Energy bounds for the spin-1 XX chain with bonds from the substitution A → AB, B → AAAA

An infinite chain has spins Sₙ of length 1 (ħ = 1). A bond of type A adds SˣₙSˣₙ₊₁ + SʸₙSʸₙ₊₁ to H, and one of type B adds 0.75 (SˣₙSˣₙ₊₁ + SʸₙSʸₙ₊₁). The letters are those of the infinite word that A → AB, B → AAAA generates. Bound the ground-state energy per site, e.

Bounds are rounded outwards (lower ones down, upper ones up). Gaps come from the printed bounds.

The word begins ABAAAAABABABABABAAAAABAA. The letter counts transform by [[1, 4], [1, 0]], with leading eigenvalue (1 + √17)/2, so A and B have frequencies (7 − √17)/4 and (−3 + √17)/4. Counting longer words in the substituted ones gives theirs likewise. Share each term equally among the windows of three spins that hold it. H is the sum of the windows' operators, so e is at least the mean of their lowest levels.

bonds | frequency | operator | lowest level
AA | (5 − √17)/2 | 0.5 (Sˣ₁Sˣ₂ + Sʸ₁Sʸ₂) + 0.5 (Sˣ₂Sˣ₃ + Sʸ₂Sʸ₃) | −√6/2 ≈ −1.2247
AB | (−3 + √17)/4 | 0.5 (Sˣ₁Sˣ₂ + Sʸ₁Sʸ₂) + 0.375 (Sˣ₂Sˣ₃ + Sʸ₂Sʸ₃) | −1.0729
BA | (−3 + √17)/4 | 0.375 (Sˣ₁Sˣ₂ + Sʸ₁Sʸ₂) + 0.5 (Sˣ₂Sˣ₃ + Sʸ₂Sʸ₃) | −1.0729

So e ≥ −1.1395.

On four spins equal shares give −1.1094. Shares may depend on the word, if they still add up along the chain. These optimized and rounded ones do better:

bonds | frequency | operator | lowest level
AAA | (15 − 3√17)/8 | 0.25 (Sˣ₁Sˣ₂ + Sʸ₁Sʸ₂) + 0.5 (Sˣ₂Sˣ₃ + Sʸ₂Sʸ₃) + 0.25 (Sˣ₃Sˣ₄ + Sʸ₃Sʸ₄) | −1.1764
AAB | (5 − √17)/8 | 0.25 (Sˣ₁Sˣ₂ + Sʸ₁Sʸ₂) + 0.6 (Sˣ₂Sˣ₃ + Sʸ₂Sʸ₃) + 0.25 (Sˣ₃Sˣ₄ + Sʸ₃Sʸ₄) | −1.2954
ABA | (−3 + √17)/4 | 0.15 (Sˣ₁Sˣ₂ + Sʸ₁Sʸ₂) + 0.25 (Sˣ₂Sˣ₃ + Sʸ₂Sʸ₃) + 0.15 (Sˣ₃Sˣ₄ + Sʸ₃Sʸ₄) | −0.6476
BAA | (5 − √17)/8 | 0.25 (Sˣ₁Sˣ₂ + Sʸ₁Sʸ₂) + 0.6 (Sˣ₂Sˣ₃ + Sʸ₂Sʸ₃) + 0.25 (Sˣ₃Sˣ₄ + Sʸ₃Sʸ₄) | −1.2954
BAB | (−11 + 3√17)/8 | 0.25 (Sˣ₁Sˣ₂ + Sʸ₁Sʸ₂) + 0.7 (Sˣ₂Sˣ₃ + Sʸ₂Sʸ₃) + 0.25 (Sˣ₃Sˣ₄ + Sʸ₃Sʸ₄) | −1.4164

So e ≥ −1.0951.

On five spins equal shares give −1.0895. These optimized and rounded ones do better:

bonds | frequency | operator | lowest level
AAAA | (5 − √17)/4 | 0.15 (Sˣ₁Sˣ₂ + Sʸ₁Sʸ₂) + 0.35 (Sˣ₂Sˣ₃ + Sʸ₂Sʸ₃) + 0.35 (Sˣ₃Sˣ₄ + Sʸ₃Sʸ₄) + 0.15 (Sˣ₄Sˣ₅ + Sʸ₄Sʸ₅) | −1.1541
AAAB | (5 − √17)/8 | 0.15 (Sˣ₁Sˣ₂ + Sʸ₁Sʸ₂) + 0.4 (Sˣ₂Sˣ₃ + Sʸ₂Sʸ₃) + 0.4 (Sˣ₃Sˣ₄ + Sʸ₃Sʸ₄) + 0.1 (Sˣ₄Sˣ₅ + Sʸ₄Sʸ₅) | −1.2125
AABA | (5 − √17)/8 | 0.1 (Sˣ₁Sˣ₂ + Sʸ₁Sʸ₂) + 0.3 (Sˣ₂Sˣ₃ + Sʸ₂Sʸ₃) + 0.25 (Sˣ₃Sˣ₄ + Sʸ₃Sʸ₄) + 0.15 (Sˣ₄Sˣ₅ + Sʸ₄Sʸ₅) | −0.9251
ABAA | (5 − √17)/8 | 0.15 (Sˣ₁Sˣ₂ + Sʸ₁Sʸ₂) + 0.3 (Sˣ₂Sˣ₃ + Sʸ₂Sʸ₃) + 0.3 (Sˣ₃Sˣ₄ + Sʸ₃Sʸ₄) + 0.1 (Sˣ₄Sˣ₅ + Sʸ₄Sʸ₅) | −0.9813
ABAB | (−11 + 3√17)/8 | 0.15 (Sˣ₁Sˣ₂ + Sʸ₁Sʸ₂) + 0.3 (Sˣ₂Sˣ₃ + Sʸ₂Sʸ₃) + 0.35 (Sˣ₃Sˣ₄ + Sʸ₃Sʸ₄) + 0.1 (Sˣ₄Sˣ₅ + Sʸ₄Sʸ₅) | −1.0400
BAAA | (5 − √17)/8 | 0.1 (Sˣ₁Sˣ₂ + Sʸ₁Sʸ₂) + 0.4 (Sˣ₂Sˣ₃ + Sʸ₂Sʸ₃) + 0.4 (Sˣ₃Sˣ₄ + Sʸ₃Sʸ₄) + 0.15 (Sˣ₄Sˣ₅ + Sʸ₄Sʸ₅) | −1.2125
BABA | (−11 + 3√17)/8 | 0.1 (Sˣ₁Sˣ₂ + Sʸ₁Sʸ₂) + 0.35 (Sˣ₂Sˣ₃ + Sʸ₂Sʸ₃) + 0.25 (Sˣ₃Sˣ₄ + Sʸ₃Sʸ₄) + 0.15 (Sˣ₄Sˣ₅ + Sʸ₄Sʸ₅) | −0.9845

So e ≥ −1.0744.

From above, cut the chain into blocks in symmetrized ground states, so that cut bonds average to zero. For example, open blocks have ground energies −1.414 for A, −1.061 for B, −3.575 for AAA, −3.263 for AAB, −3.318 for ABA and −2.954 for BAB. Optimized cuts give e ≤ −0.707 for blocks of up to 2 spins, −0.857 for 4, −0.925 for 6, −0.946 for 8 and −0.967 for 10. With up to six, the main blocks are AAAAA (54% of the spins), ABABA (30%) and ABAAA (8%). After 7 substitutions A and B become blocks of 622 and 984 spins that tile the chain with the frequencies of A and B. On them, matrix-product states of bond dimension 16 have energies of at most −644.08 and −1026.21, so the mean energy over the mean length gives e ≤ −1.038.

In the optimized lower bounds below, each window may pass to the next any operator on their common spins, which can beat the shares printed above. A gap is the distance to −1.038, as a fraction of |e| ≈ 1.038.

spins | words | equal shares | gap | optimized | gap | time
3 | 3 | −1.1395 | 9.8% | −1.131 | 9.0% | 0.2 s
4 | 5 | −1.1094 | 6.9% | −1.092 | 5.2% | 0.6 s
5 | 7 | −1.0895 | 5.0% | −1.072 | 3.3% | 7 s

Hence −1.072 ≤ e ≤ −1.038. The lower bound comes from the optimized windows of five spins in this table, by a separate certificate that is not printed.